Quantum energy of scalar vibrations on the star (3.12.12) lattice at T = 1/4

The infinite star (3.12.12) lattice has sites A to F in each cell (r₁,r₂). The bonds are A–B, A–C, A–F(0,−1), B–C, B–E(−1,0), C–D, D–E, D–F, E–F and their translates, where a bare letter means cell 0. Each site has one displacement u, with mass 1 and a pinning energy (1/2)u². Bonds have energy ½κ(u − u′)², with κ = 1 on every bond. With ħ and Boltzmann's constant 1, bound W, the excess of the quantum over the classical mean energy per mode.

Bounds are rounded outwards (lower ones down, upper ones up), and the gaps between them come from the printed numbers.

W is the mean of g = T(y coth y − 1), y = 2√x, over the eigenvalues x = ω² of D, the matrix of force constants. As a sum of 2Tx/(x + ν²) over Matsubara frequencies ν, g(x) has derivatives of alternating sign. The largest absolute row sum of D is 7, so x ≤ 7, and pinning gives x ≥ 1.

Summing the squares in a row of Dᵏ gives the diagonal of D²ᵏ.
D²: 4² + 3×1² = 19; D⁴: 19² + 8² + 2×7² + 4×1² = 527; D⁶: 98² + 53² + 2×41² + 4×11² + 6×1² = 16265; D⁸: 527² + 332² + 2×232² + 4×87² + 2×15² + 4×14² + 8×1² = 527119.

For k = 0, 1, …, the moments mₖ = ⟨xᵏ⟩ begin 1, 4, 19, 98, 527, 2904, 16265, 92180. The means of (7 − x)xᵏ begin 3, 9, 35, 159, 785, 4063. Those of (x − 1)xᵏ begin 3, 15, 79, 429, 2377, 13361, and with both factors 6, 26, 124, 626.

A Gauss, Radau or Lobatto rule replaces the spectrum by a few weighted nodes with the same moments up to order K, fixing none, one or both ends of x's range as nodes. The others are the roots of a polynomial that is orthogonal under the weight which vanishes at those ends. The rule integrates a Hermite interpolant of g, whose remainder has one sign, so rules with a node at 1 give lower bounds and the others upper bounds.
K = 1: Lobatto gives (1/2) g(1) + (1/2) g(7) ≈ 0.134 + 0.536, so W ≥ 0.670.
   Gauss gives g(4), so W ≤ 0.751.
K = 2: Radau gives (1/4) g(1) + (3/4) g(5) ≈ 0.067 + 0.651, so W ≥ 0.718.
   Radau gives (3/4) g(3) + (1/4) g(7) ≈ 0.4633 + 0.2682, so W ≤ 0.732.
K = 3: Lobatto gives (1/5) g(1) + (27/40) g(13/3) + (1/8) g(7) ≈ 0.0537 + 0.5342 + 0.1341, so W ≥ 0.7220.
   Gauss, from the roots of 3x² − 22x + 31, gives 0.4055 g((11 − 2√7)/3) + 0.5945 g((11 + 2√7)/3) ≈ 0.1806 + 0.5442, so W ≤ 0.7248.
K = 4: Radau, from the roots of 6x² − 51x + 97, gives (7/52) g(1) + 0.364604 g((51 − √273)/12) + 0.50078 g((51 + √273)/12) ≈ 0.036165 + 0.218558 + 0.468847, so W ≥ 0.72357.
   Radau, from the roots of 12x² − 81x + 103, gives 0.34633 g((81 − 7√33)/24) + 0.59722 g((81 + 7√33)/24) + (7/124) g(7) ≈ 0.14163 + 0.52194 + 0.06057, so W ≤ 0.72414.
K = 5: Lobatto, from the roots of 17x² − 133x + 225, gives (73/654) g(1) + 0.317787 g(2.47419) + 0.54041 g(5.3493) + (23/762) g(7) ≈ 0.029988 + 0.171413 + 0.489963 + 0.032385, so W ≥ 0.72374.
   Gauss, from the roots of 7x³ − 78x² + 257x − 232, gives 0.268229 g(1.47721) + 0.33083 g(3.8736) + 0.400940 g(5.79204) ≈ 0.098489 + 0.243102 + 0.382293, so W ≤ 0.72389.
K = 6: Radau, from the roots of x³ − 12x² + 44x − 47, gives (1/14) g(1) + 0.24876658 g(1.885092) + 0.32649496 g(4.254102) + 0.35330989 g(5.860806) ≈ 0.0191898 + 0.1099979 + 0.2552579 + 0.3393916, so W ≥ 0.723837.
   Radau, from the roots of 73x³ − 774x² + 2414x − 2081, gives 0.2483964 g(1.427329) + 0.2885454 g(3.550942) + 0.451141 g(5.62447) + (23/1930) g(7) ≈ 0.0887972 + 0.2000201 + 0.4222581 + 0.0127864, so W ≤ 0.723862.

Gaps are relative to the last row's midpoint, W ≈ 0.724.
K | W ≥ | W ≤ | gap/W
6 | 0.723837 | 0.723862 | 0.0035%
7 | 0.7238425 | 0.7238479 | 0.00075%
8 | 0.7238454 | 0.7238467 | 0.00018%
9 | 0.72384586 | 0.72384615 | 4.0×10⁻⁵%
These rules and 20 exact moments took 0.07 s. The Wigner–Kirkwood series begins 4/3 − 76/45 + 448/135 − 33728/4725 ≈ −4.175, with growing terms. Over a range of T, K = 8 gives:
T | W ≥ | W ≤
1 | 0.309802 | 0.309803
1/2 | 0.523335 | 0.523336
1/4 | 0.723845 | 0.723847
1/8 | 0.845928 | 0.845940
1/16 | 0.908401 | 0.908415

The derivatives of √x and ln x alternate too, so the K = 9 rules put the zero-point energy per mode at 0.9709054 ≤ ⟨ω⟩/2 ≤ 0.9709105. Applied to T ln(2 sinh y), which includes the classical T ln(ω/T), they give the whole free energy per mode, 0.9703089 ≤ f ≤ 0.9703172.